Lower bounds from spin-reflection positivity for a ring of 16 sites in the attractive Hubbard model

The 16 sites have one orbital each, and the 16 bonds are 1–2–…–16 and 1–16. The Hamiltonian is H = −t Σ hᵢⱼ + U Σ nᵢ↑nᵢ↓, where hᵢⱼ = Σσ (c†ᵢσ cⱼσ + h.c.) hops along a bond. Here t = 1 and U = −6, so energies are in units of t.

E(N) is the lowest energy of this finite lattice model with N electrons. We certify E(4) and its even neighbours.

Bounds are rounded outwards (lower ones down, upper ones up), unless marked ≈. Differences and percentages come from the printed numbers, and errors marked < are rounded up.

Every multiplet of 4 electrons has a state with two of each spin. Its amplitudes form a 120×120 matrix W, indexed by the up and down occupations a and b. H acts as L(W) = TW + WT + D∘W, where T is the one-body operator for two spinless fermions, ∘ multiplies entries and D(a, b) = −6a·b. So D is minus a Gram matrix.

Replacing a Hermitian W by |W| can't raise that term and changes no other, so some lowest state has W₀ ⪰ 0 (Lieb). If W ≻ 0 and L(W) ⪰ eW, then E(4) tr(W₀W) = tr(W₀L(W)) ≥ e tr(W₀W). This matrix form of Barta's bound needs only 120×120 factorizations for 14,400 amplitudes. The one-electron levels are ±2, ±1.848 (twice), ±1.414 (twice), ±0.765 (twice) and 0 (twice). W = 1 has L(W) = 2T − 12, so the lowest two give e ≈ 2×(−3.848) − 12 = −19.696. The best determinant found gives −13.35299 and a converged Lanczos vector −14.39728. Errors below are measured from the latter, as shares of the correlation energy between the two, 1.04429.

The matrix exp(−βT) is a number-projected BCS state, and multiplying its entries by exp(−gD), a Gutzwiller factor, keeps it positive. With tr W² = 1 and δ = 10⁻⁷ added to the diagonal, the largest e and the Rayleigh quotient bracket E(4) (a dash is below −100):

β | g = 0 | g = 0.05 | g = 0.1 | g = 0.2 | g = 0.3
0.15 | [−16.9, −13.67] | [−17.5, −13.3] | [−18.0, −13.0] | [−18.7, −12.6] | [−19.2, −12.3]
0.3 | [−15.7, −14.24] | [−15.9, −14.08] | [−16.7, −13.77] | [−17.8, −13.1] | [−18.6, −12.6]
0.4 | [−22.6, −14.18] | [−15.06, −14.27] | [−15.9, −14.06] | [−17.3, −13.40] | [−18.3, −12.8]
0.7 | [−65, −13.2] | [−23.6, −14.07] | [−15.11, −14.338] | [−16.0, −13.92] | [−17.4, −13.2]
1.5 | [–, −11.5] | [−38, −12.8] | [−21.6, −13.80] | [−16.4, −14.20] | [−16.3, −13.63]
3 | [–, −10.5] | [−45, −11.8] | [−27, −12.9] | [−19.4, −13.93] | [−17.8, −13.67]

The best lower bound here, at β = 0.4 and g = 0.05, errs by 63%, and the best upper bound, at β = 0.7 and g = 0.1, by 5.7%. Lanczos vectors grown from W = 1 needn't be positive, so δ is tuned for their lower bounds.

steps | least eigenvalue of W | δ | E(4) ≥ | error | E(4) ≤ | error
4 | 0.02 | 0.03 | −15.10 | 67% | −14.310 | 8.4%
8 | 0.01 | 0.01 | −14.70 | 29% | −14.376 | 2.0%
12 | 0.009 | 0.003 | −14.65 | 24% | −14.3901 | 0.69%
16 | 0.008 | 0.001 | −14.57 | 17% | −14.3950 | 0.22%
24 | 0.007 | 10⁻⁴ | −14.410 | 1.2% | −14.39728 | <0.0010%

After 43 Lanczos steps, W's eigenvalues begin 0.309, 0.309, 0.231, 0.231 and 0.230. With δ = 10⁻⁷ it proves −14.39730 ≤ E(4) ≤ −14.39728, in 0.02 s. Other sectors go the same way.

N | size of W | free electrons | E(N) ≥ | E(N) ≤ | E(N) − E(N − 2)
2 | 16 | −4.000 | −7.2112 | −7.2111 | –
4 | 120 | −7.696 | −14.3973 | −14.3972 | [−7.1862, −7.1860]
6 | 560 | −11.392 | −21.5263 | −21.5262 | [−7.1291, −7.1289]

So at N = 4 the next pair costs 0.0569 to 0.0573 more than the last, against 0.000 for free electrons.